A one-dimensional cluster A₂B₂ with contact forces

The real line holds two bosons A of mass 2 and two bosons B of mass 1. H = Σpᵢ²/2mᵢ + Σgᵢⱼδ(xᵢ − xⱼ) over six pairs (ħ = 1), where g(AA) = −3, g(AB) = −4 and g(BB) = −1. Is A₂B₂ stable, and where is the bottom E of its spectrum?

Decimal bounds, including those on the margin of stability, are rounded outwards (lower ones down, upper ones up). Percentages come from the printed bounds.

A pair of reduced mass μ has the cusp exp(−κ|x|), with κ = −μg: κ(AA) = 3 × 1 = 3, κ(AB) = 4 × 2/3 = 8/3 and κ(BB) = 1 × 1/2 = 1/2. So A₂ is bound at −½ × 3 × 3 = −9/2, AB is bound at −½ × 8/3 × 4 = −16/3 and B₂ is bound at −½ × 1/2 × 1 = −1/4.

Hall–Post: the internal kinetic energy is the sum of the pairs' relative ones with weights (mᵢ + mⱼ)/6, and each weight divides that pair's energy. That gives E ≥ −(9/2)/(2/3) − 4 × (16/3)/(1/2) − (1/4)/(1/3) = −301/6 ≥ −50.1667.

Barta: E is at least the least Hψ/ψ of any positive ψ. The product ψ of the six cusps cancels every δ, and decays in each gap at the rate a = Σκ of the pairs spanning it. With vᵢ = −∂ᵢ ln ψ/mᵢ, the four orderings up to reflection have
ordering | a | v | Hψ/ψ = −Σ½mv² | probability
AABB | 25/3, 32/3, 35/6 | −25/6, −7/6, 29/6, 35/6 | −625/36 − 49/36 − 841/72 − 1225/72 = −569/12 | 0.2863
ABAB | 25/3, 53/6, 35/6 | −25/6, −1/2, 3/2, 35/6 | −625/36 − 1/8 − 9/4 − 1225/72 = −147/4 | 0.3457
ABBA | 25/3, 53/6, 25/3 | −25/6, −1/2, 1/2, 25/6 | −625/36 − 1/8 − 1/8 − 625/36 = −1259/36 | 0.1210
BAAB | 35/6, 53/6, 35/6 | −35/6, −3/2, 3/2, 35/6 | −1225/72 − 9/4 − 9/4 − 1225/72 = −1387/36 | 0.2470
The least value, in AABB, proves E ≥ −569/12 ≥ −47.4167. The probabilities go as 1/Πa, halved for ABBA and BAAB with no separate mirror image, and averaging with their unrounded values gives E ≤ −282917/7068 ≤ −40.0278.

The v need not be a gradient. Squaring ∂ᵢ + mᵢvᵢ proves E ≥ −max Σ½mv² whenever the separation speeds of two neighbours, before and after their exchange, add up to at least −2g: 6 for AA, 8 for AB and 2 for BB. The optimum rounds to this, with v reversed and negated in mirror images.
ordering | v | Σ½mv²
AABB | −3.93, −0.93, 4.37, 5.37 | 40.2767
ABAB | −4.37, −0.85, 1.85, 5.88 | 40.16785
ABBA | −4.47, −0.5, 0.5, 4.47 | 40.2118
BAAB | −5.98, −1.5, 1.5, 5.98 | 40.2604
In ABAB, for instance, AB has 3.52 + 4.48 = 8 with BAAB, BA has 2.7 + 5.3 = 8 with AABB and AB has 4.03 + 3.97 = 8 with ABBA. Hence E ≥ −40.2767.

For an upper bound, let the rate in a gap depend freely on the two groups that it separates: a = 8.4 for A–AB₂, 5.8 for B–A₂B, 10.2 for A₂–B₂ and 9.1 for AB–AB.
ordering | probability | v | Σ½mv² | contacts Σga
AABB | 0.3012 | −4.2, −0.9, 4.4, 5.8 | 44.95 | −25.2 − 40.8 − 5.8 = −71.8
ABAB | 0.3377 | −4.2, −0.7, 1.65, 5.8 | 37.43 | −33.6 − 36.4 − 23.2 = −93.2
ABBA | 0.1166 | −4.2, −0.7, 0.7, 4.2 | 35.77 | −33.6 − 9.1 − 33.6 = −76.3
BAAB | 0.2445 | −5.8, −1.65, 1.65, 5.8 | 39.09 | −23.2 − 27.3 − 23.2 = −73.7
The unrounded entries give E ≤ −40.1094, and sums of 3, 8 and 24 such functions, with identical particles told apart and then symmetrized, give −40.1275, −40.1538 and −40.1616 (1.1 s).

Against E ≤ −40.1616, relative gaps are 25% for Hall–Post, 18% for Barta and 0.17% for the unrounded v, whose bound is −40.2301 (10 ms). Uncertified, the optimum's multipliers (and the trial state) give probability 0.328 (0.337) to ABAB, 0.324 (0.311) to AABB and 0.240 (0.241) to BAAB, the trial state's three likeliest orderings, while ⟨δ⟩ is 4.70 (4.75) for AA, 3.98 (3.96) for AB and 2.76 (2.78) for BB.

The same bound on the fragments gives thresholds of at least −20.4055 for B + A₂B, at least −12.5429 for A + AB₂, −32/3 for AB + AB and −19/4 for A₂ + B₂. So A₂B₂ is stable, by at least 19.7561, or about 49% of |E|.